Counting the bound states of the Pöschl–Teller well

In the continuum in three dimensions, H = −∇² + V(r) (ħ = 1, mass ½), with V(r) = −110 sech²(r). For E = 0, −20 and −50, limit the number N(ℓ) of levels below E with angular momentum ℓ, and the total Σ(2ℓ + 1)N(ℓ).

Limits and their constants are rounded outwards to the digits shown (lower ones down, upper ones up), before being turned into whole counts. The tables' limits and the percentages come from the printed numbers.

In t = ln r, N(ℓ) counts the levels of −d²/dt² − q below −λ², where λ = ℓ + ½ and q = r²(E − V). At E = 0, q = 110r² sech²(r), which peaks at r ≈ 1.2. As q ≤ 48.32 ≤ 7.5², only ℓ ≤ 6 can count (Hardy). Each nodal interval needs its own share of ∫q₊^p dt, where q₊ = max(q, 0) (Bargmann for p = 1, otherwise Glaser–Martin–Grosse–Thirring):
∫q₊ dt ≈ 76.246, times 1/2, gives N ≤ 38.13/λ
∫q₊² dt ≈ 2521.6, times 3/16, gives N ≤ 472.8/λ³
∫q₊⁴ dt ≈ 4093500, times 945/8192, gives N ≤ 472300/λ⁷
∫√q₊ dt ≈ 16.475, times 2/π, gives N ≤ 10.49, as V is monotonic (Calogero–Cohn)
Solvable wells in t, with y ∝ r^b, give both limits. Morse's c + A(2y − y²) has ⌈(√A − √(λ² − c))/|b| − ½⌉ levels. Pöschl and Teller's c + Ay/(1 + y)² has ⌈(√(A + b²/4) − 2√(λ² − c))/b − ½⌉ levels. A negative count means none. Interval arithmetic proves:
(a) Aimed at ℓ = 4, y = √(r/1.2) allows q ≥ −164.11 + 210(2y − y²), so N ≥ ⌈28.482 − 2√(λ² + 164.11)⌉.
(b) Aimed at ℓ = 0, y = r^(5/2) allows q ≥ −2.98 + 180y/(1 + y)², so N ≥ ⌈4.889 − 4√(λ² + 2.98)/5⌉.
(c) Aimed at ℓ = 4, y = (r/1.1)^(5/2) allows q ≤ 2.05 + 200y/(1 + y)², so N ≤ ⌈5.179 − 4√(λ² − 2.05)/5⌉ for λ² > 2.05.
(d) Aimed at ℓ = 0, y = (r/0.96)^(5/2) allows q ≤ 0.18 + 264y/(1 + y)², so N ≤ ⌈6.019 − 4√(λ² − 0.18)/5⌉.
The table has the three integral limits that depend on λ, which are to be rounded down, and the lettered ones, which are to be rounded up. Then come the range that all the limits prove, Calogero and Cohn's included, and the true N from a validated node count.
ℓ | p=1 | p=2 | p=4 | (a) | (b) | (c) | (d) | proved | N
0 | 76.3 | 3790 | 60500000 | 2.84 | 3.45 | none | 5.81 | 4–6 | 5
1 | 25.5 | 141 | 27700 | 2.68 | 3.05 | 4.83 | 4.87 | 4–5 | 4
2 | 15.3 | 30.3 | 774 | 2.37 | 2.45 | 3.54 | 4.05 | 3–4 | 4
3 | 10.9 | 11.1 | 73.5 | 1.92 | 1.76 | 2.63 | 3.24 | 2–3 | 3
4 | 8.48 | 5.19 | 12.7 | 1.32 | 1.03 | 1.77 | 2.44 | 2 | 2
5 | 6.94 | 2.85 | 3.11 | 0.59 | 0.27 | 0.94 | 1.64 | 1 | 1
6 | 5.87 | 1.73 | 0.97 | −0.25 | −0.50 | 0.11 | 0.84 | 0 | 0
The total, 87, is bracketed by 4 + 12 + 15 + 14 + 18 + 11 = 74 and 6 + 15 + 20 + 21 + 18 + 11 = 91. For ℓ ≤ 6, Bargmann alone allows 499, and all the integrals 227. Numerically, as λ rises from ½, N drops at λ ≈ 1.219, 2.587, 3.889, 5.146 and 6.370. These have Σλ ≈ 19.211 and Σλ³ ≈ 472.69, which are 50% and 99.98% of their Lieb–Thirring limits, 38.13 and 472.8.

At E = −20, q = 110r² sech²(r) − 20r², which peaks at r ≈ 0.89 and vanishes at 1.50. As q ≤ 27.2 ≤ 5.5², only ℓ ≤ 4 can count. The integrals are about 32.751, 613.58, 317760 and 9.4498, so N ≤ 16.38/λ, 115.1/λ³, 36660/λ⁷ and 6.02.
(a) Aimed at ℓ = 3, y = (r/0.89)^(5/4) allows q ≥ −12.15 + 39(2y − y²), so N ≥ ⌈4.495 − 4√(λ² + 12.15)/5⌉.
(b) Aimed at ℓ = 0, y = (r/0.94)^(3/2) allows q ≥ −1.24 + 25(2y − y²), so N ≥ ⌈17/6 − 2√(λ² + 1.24)/3⌉.
(c) Aimed at ℓ = 3, y = (r/0.82)⁴ allows q ≤ 7.29 + 92y/(1 + y)², so N ≤ ⌈1.950 − √(λ² − 7.29)/2⌉ for λ² > 7.29.
(d) Aimed at ℓ = 0, y = (r/0.76)^(5/2) allows q ≤ 0.15 + 120y/(1 + y)², so N ≤ ⌈3.911 − 4√(λ² − 0.15)/5⌉.
ℓ | p=1 | p=2 | p=4 | (a) | (b) | (c) | (d) | proved | N
0 | 32.8 | 921 | 4700000 | 1.67 | 2.01 | none | 3.66 | 3–4 | 3
1 | 10.92 | 34.2 | 2150 | 1.45 | 1.58 | none | 2.76 | 2–3 | 2
2 | 6.56 | 7.37 | 60.1 | 1.06 | 1.008 | none | 1.94 | 2 | 2
3 | 4.68 | 2.69 | 5.70 | 0.54 | 0.38 | 0.84 | 1.13 | 1 | 1
4 | 3.64 | 1.27 | 0.99 | −0.06 | −0.26 | 0.15 | 0.33 | 0 | 0
The total, 26, is bracketed by 3 + 6 + 10 + 7 = 26 and 4 + 9 + 10 + 7 = 30.

At E = −50, q = 110r² sech²(r) − 50r², which peaks at r ≈ 0.62 and vanishes at 0.947. As q ≤ 10.23 ≤ 3.5², only ℓ ≤ 2 can count. The integrals are about 11.159, 77.314, 5599.8 and 5.3674, so N ≤ 5.580/λ, 14.50/λ³, 646.0/λ⁷ and 3.42.
(a) Aimed at ℓ = 0, y = (r/0.62)² allows q ≥ 10(2y − y²), so N ≥ ⌈1.081 − λ/2⌉.
(b) Aimed at ℓ = 2, y = (r/0.59)⁴ allows q ≤ 2.85 + 30.8y/(1 + y)², so N ≤ ⌈0.975 − √(λ² − 2.85)/2⌉ for λ² > 2.85.
(c) Aimed at ℓ = 0, y = (r/0.49)³ allows q ≤ 0.17 + 52y/(1 + y)², so N ≤ ⌈1.956 − 2√(λ² − 0.17)/3⌉.
ℓ | p=1 | p=2 | p=4 | (a) | (b) | (c) | proved | N
0 | 11.2 | 116 | 82700 | 0.83 | none | 1.77 | 1–2 | 1
1 | 3.72 | 4.30 | 37.9 | 0.33 | none | 0.995 | 1 | 1
2 | 2.24 | 0.93 | 1.06 | −0.17 | 0.06 | 0.32 | 0 | 0
The total, 4, is bracketed by 1 + 3 = 4 and 2 + 3 = 5.